Free energy of the spin-½ transverse-field Ising ferromagnet on the rutile net at T = 4

The infinite rutile net has sites A to F in each cell (x,y,z). The bonds are A–B(1,0,0), A–C(0,−1,0), A–D, A–D(0,0,−1), A–E, A–E(0,0,−1), B–F, B–F(0,0,−1), C–F, C–F(0,0,−1), D–F(1,−1,0), E–F and their translates, where a bare letter means cell 0. Each site has Pauli matrices X, Y, Z, and H is the sum of −XᵢXⱼ over bonds and −Zᵢ over sites. Bound f = −T ln tr e^(−H/T) per site.

Bounds are rounded outwards (lower ones down, upper ones up). Gaps and their scale Δ come from the printed numbers, and Δ is rounded up.

Cover the lattice with copies of a tile of N sites. The product of their Gibbs states gives Nf ≤ −T ln tr e^(−H_tile/T) + ⟨cut bonds⟩ (Gibbs–Bogoliubov). For a lower bound, put bonds related by H's symmetries in one class, and divide each coupling in the tile by the share of its class that the tiles keep. H is then the mean of that tiling's symmetric images, and as f is concave in H, Nf is at least the scaled tile's free energy.

The tile 1 = A, 2 = C, 3 = D, 4 = E, 5 = F, 6 = B(1,0,0) has the trace e^(1.83) + e^(1.72) + e^(1.44) + e^(1.33) + e^(1.19) + … ≈ 89.39, and the cut bonds average zero, so f ≤ −2.9953. Scaling 1–3, 1–4, 2–5 by 8/3 and 4–5, 1–6 by 2 makes the trace e^(3.23) + e^(3.22) + e^(2.39) + e^(2.39) + e^(2.13) + … ≈ 177.145, so f ≥ −3.4514.

Now order the sites by z, then y, then x, then letter. Give each a shield, a few earlier sites, and let h be its bonds to earlier sites plus its field. By strong subadditivity, f is at least the mean over sites of ⟨h⟩ − T[S(site and shield) − S(shield)]. Each term alone is at least −T ln λmax(R), where R is e^(−h/T) traced over the site.
A has the earlier neighbours C(0,−1,0), E(0,0,−1), D(0,0,−1), and R has eigenvalues 2.126 (×6), 2.658 (×2). Its shield then grows by F(1,−1,0).
B has the earlier neighbours A(−1,0,0), F(0,0,−1), and R has eigenvalues 2.063 (×2), 2.321 (×2). Its shield then grows by A, D(−1,0,0).
C has the earlier neighbour F(0,0,−1), and R = 2.126. Its shield then grows by B, D(0,1,−1), E(0,1,−1).
D has the earlier neighbours A, F(1,−1,0), and R has eigenvalues 2.063 (×2), 2.321 (×2). Its shield then grows by F(0,−1,0), C.
E has the earlier neighbour A, and R = 2.126. Its shield then grows by D, C, B.
F has the earlier neighbours E, C, B, and R has eigenvalues 2.126 (×6), 2.658 (×2). Its shield then grows by D(−1,0,0).
So −(2/3) ln(2.658 × 2.321 × 2.126 × 2.321 × 2.126 × 2.658) gives f ≥ −3.44. The Markov entropy decomposition instead minimizes that mean over density matrices that agree wherever their images under H's symmetries overlap, with shields grown to k sites. Its gap to the best tiling's f ≤ −2.9953 is given relative to Δ = 0.406, the most that the best lower bound lets f lie below −T ln 2.
k | unknown averages | f ≥ | gap/Δ | time
1 | 56 | −3.3533 | 88% | 0.3 s
2 | 56 | −3.2700 | 68% | 0.3 s
3 | 149 | −3.2236 | 56% | 0.6 s
4 | 958 | −3.1784 | 45% | 5 s

These are some uncertified averages in the density matrices that attain those bounds.
average | k = 1 | k = 2 | k = 4
⟨XX⟩ on A, B(1,0,0) | 0.444 | 0.401 | 0.321
⟨XX⟩ on A, D | 0.444 | 0.373 | 0.311
⟨Z⟩ on A | 0.184 | 0.198 | 0.208
⟨Z⟩ on B | 0.208 | 0.222 | 0.225
⟨XX⟩ on C(0,−1,0), E(0,0,−1) | 0.956 | 0.611 | 0.160
⟨XX⟩ on E(0,0,−1), D(0,0,−1) | 0.956 | 0.229 | 0.175
⟨XX⟩ on A(−1,0,0), F(0,0,−1) | 0.966 | 0.908 | 0.433

With translations as the only lattice symmetry, k = 3 gives −3.2956. For comparison, the high-temperature series −T ln 2 − (3/2)T⁻¹ + (7/12)T⁻³ is no bound. It is set beside the bounds on f here.
T | k = 3 ≥ | tiles ≤ | series
16 | −11.198 | −11.147 | −11.184
8 | −5.763 | −5.658 | −5.732
4 | −3.224 | −2.995 | −3.138
2 | −2.293 | −1.800 | −2.063
1 | −2.143 | −1.366 | −1.610